Nine strictly correlated electrons in a dome-shaped dot

In the continuous plane, nine electrons have a density ρ ∝ (1 − r²/4) for r < 2. Pairs at distance d repel with w = 1/d. V is the least mean repulsion of any plan, a joint distribution of the 9 positions with density ρ.

Bounds on V are rounded outwards (lower ones down, upper ones up), and percentages come from the printed numbers unless stated otherwise.

A first bound uses only ∫r²ρ = 9·(4/3) = 12. As Σ_{i<j} d² = 9Σ|r_i|² − |Σr_i|², the mean d² of the 36 pairs is at most (1/4)·12 = 3, and since w is falling and convex in d², V is at least 36 times w at that d²: V ≥ 20.7.

Upper bounds. The mean number N(r) within r is 1, 2, … at r = 0.478, 0.687, 0.857, 1.01, 1.15, 1.30, 1.45, 1.63. Cut ρ into 1800 thin annuli of equal weight, deal them into 200 equally likely configurations, optimize each one's angles and rotate it at random. Placing electrons at N(r) = t, 1 + t, 2 + t, … for 0 < t < 1 gives V ≤ 25.6570, the zigzag t, 2 − t, 2 + t, 4 − t, 4 + t, … gives 25.5653, and annealing the deal gives 25.5392 (5 s).

Lower bounds. Suppose w ≥ g = u(r) + u(r′) + Σ_{l≤L} K_l(r, r′) cos lθ at all radii and mutual angles θ, where each kernel K_l is positive semidefinite. Summed over all pairs and self-pairs, its term is a sum of squared multipole moments, which average at least those of ρ (zero for l > 0). So V ≥ 8∫ρu + ½∬ρρK₀ − ½Σ∫ρK_l(r, r). A semidefinite program finds g in 18 radial splines, and interval arithmetic checks it everywhere, lowering it slightly where needed. Gaps to the best plan are relative to its repulsion:
L | unknowns | V ≥ | gap | time | g at r = r′ = 1.1
0 | 171 | 18.4702 | 28% | 5 s | 0.455
1 | 342 | 23.2603 | 8.9% | 6 s | 0.638 + 0.257 cos θ
2 | 513 | 24.8308 | 2.8% | 6 s | 0.744 + 0.409 cos θ + 0.120 cos 2θ
3 | 684 | 25.3620 | 0.69% | 5 s | 0.810 + 0.507 cos θ + 0.193 cos 2θ + 0.058 cos 3θ
4 | 855 | 25.4975 | 0.16% | 7 s | 0.848 + 0.566 cos θ + 0.240 cos 2θ + 0.091 cos 3θ + 0.024 cos 4θ
6 | 1197 | 25.5154 | 0.093% | 8 s | 0.865 + 0.593 cos θ + 0.261 cos 2θ + 0.108 cos 3θ + 0.035 cos 4θ + 0.007 cos 5θ
8 | 1539 | 25.5163 | 0.090% | 15 s | 0.865 + 0.593 cos θ + 0.262 cos 2θ + 0.108 cos 3θ + 0.035 cos 4θ + 0.007 cos 5θ
Terms of g under 0.0005 in size are left out.

So 25.5163 ≤ V ≤ 25.5392. What follows is uncertified. In the best plan, multipole fluctuations account for 8% of the unrounded gap (l = 0), 12% (l = 1), 6% (l = 2), 4% (l = 3) and 3% (l = 4). The rest is any other l, w − g on the plan's pairs, and discretization.

The bound's derivative approximates the Kantorovich potential v = δV/δρ; a trap −v would balance the repulsion. The last three columns are averages over the best plan, for an electron at r and for the count within r:
r | N(r) | ρ | v − v(1.8) | r² × outward force | distance to nearest neighbour | count's variance
0.21 | 0.20 | 1.4 | 3.83 | 0.03 | 0.88 | 0.16
0.37 | 0.61 | 1.4 | 3.67 | 0.17 | 0.87 | 0.24
0.58 | 1.45 | 1.3 | 3.33 | 0.66 | 0.89 | 0.30
0.75 | 2.35 | 1.2 | 2.95 | 1.34 | 0.94 | 0.69
0.89 | 3.21 | 1.1 | 2.57 | 2.25 | 0.89 | 0.18
1 | 3.94 | 1.1 | 2.24 | 3.14 | 0.91 | 0.42
1.1 | 4.62 | 1.0 | 1.93 | 3.81 | 0.92 | 0.24
1.3 | 6.00 | 0.83 | 1.32 | 5.05 | 0.98 | 0.44
1.4 | 6.66 | 0.73 | 1.02 | 5.64 | 1.0 | 0.23
1.5 | 7.28 | 0.63 | 0.742 | 6.15 | 1.0 | 0.21
1.7 | 8.31 | 0.40 | 0.232 | 6.90 | 1.1 | 0.43
1.8 | 8.68 | 0.27 | 0 | 7.17 | 1.2 | 0.30

How closely the rounded series for g follow w at r = r′ = 1.1:
θ | w | L = 1 | L = 2 | L = 4 | L = 8
15° | 3.482 | 0.886 | 1.243 | 1.679 | 1.760
30° | 1.756 | 0.861 | 1.158 | 1.446 | 1.486
45° | 1.188 | 0.820 | 1.033 | 1.160 | 1.168
60° | 0.909 | 0.767 | 0.889 | 0.908 | 0.909
75° | 0.747 | 0.705 | 0.746 | 0.734 | 0.739
90° | 0.643 | 0.638 | 0.624 | 0.632 | 0.638
105° | 0.573 | 0.571 | 0.534 | 0.570 | 0.572
120° | 0.525 | 0.510 | 0.480 | 0.524 | 0.525
150° | 0.471 | 0.415 | 0.450 | 0.466 | 0.471
180° | 0.455 | 0.381 | 0.455 | 0.455 | 0.454

Each program's dual is a relaxed pair distribution. In any plan 9 + 2⟨Σ_{i<j} cos lθ⟩ is a mean square, but these distributions need to keep it nonnegative only for l ≤ L:
l | L = 1 | L = 2 | L = 4 | L = 8 | plan
1 | 0.4 | 0.1 | 0.05 | 0.1 | 0.1
2 | −57 | 1.7 | 0.8 | 0.6 | 0.4
3 | 33 | −46 | 4 | 4 | 4
4 | 61 | 38 | 1.0 | 0.9 | 0.8
5 | −25 | 12 | −16 | 0.7 | 0.6
6 | −27 | 44 | 48 | 24 | 34

Some of the plan's configurations, as radii and angles from the outermost, with their repulsion before rounding:
1.6 at 0°, 1.6 at 164°, 1.4 at 82°, 1.3 at 262°, 0.92 at 208°, 0.92 at 316°, 0.78 at 127°, 0.78 at 37°, 0.15 at 262°: repulsion 25.6
1.6 at 0°, 1.6 at 71°, 1.3 at 161°, 1.3 at 268°, 1.2 at 215°, 0.86 at 318°, 0.84 at 113°, 0.67 at 35°, 0.26 at 216°: repulsion 25.7
1.8 at 0°, 1.5 at 144°, 1.3 at 251°, 1.3 at 74°, 1.0 at 311°, 0.96 at 195°, 0.74 at 22°, 0.58 at 116°, 0.34 at 262°: repulsion 25.5
1.8 at 0°, 1.5 at 135°, 1.4 at 245°, 1.2 at 68°, 1.1 at 306°, 0.99 at 189°, 0.69 at 13°, 0.54 at 114°, 0.40 at 255°: repulsion 25.5
1.7 at 0°, 1.5 at 127°, 1.4 at 242°, 1.2 at 63°, 1.1 at 302°, 1.1 at 184°, 0.62 at 6°, 0.53 at 117°, 0.45 at 246°: repulsion 25.6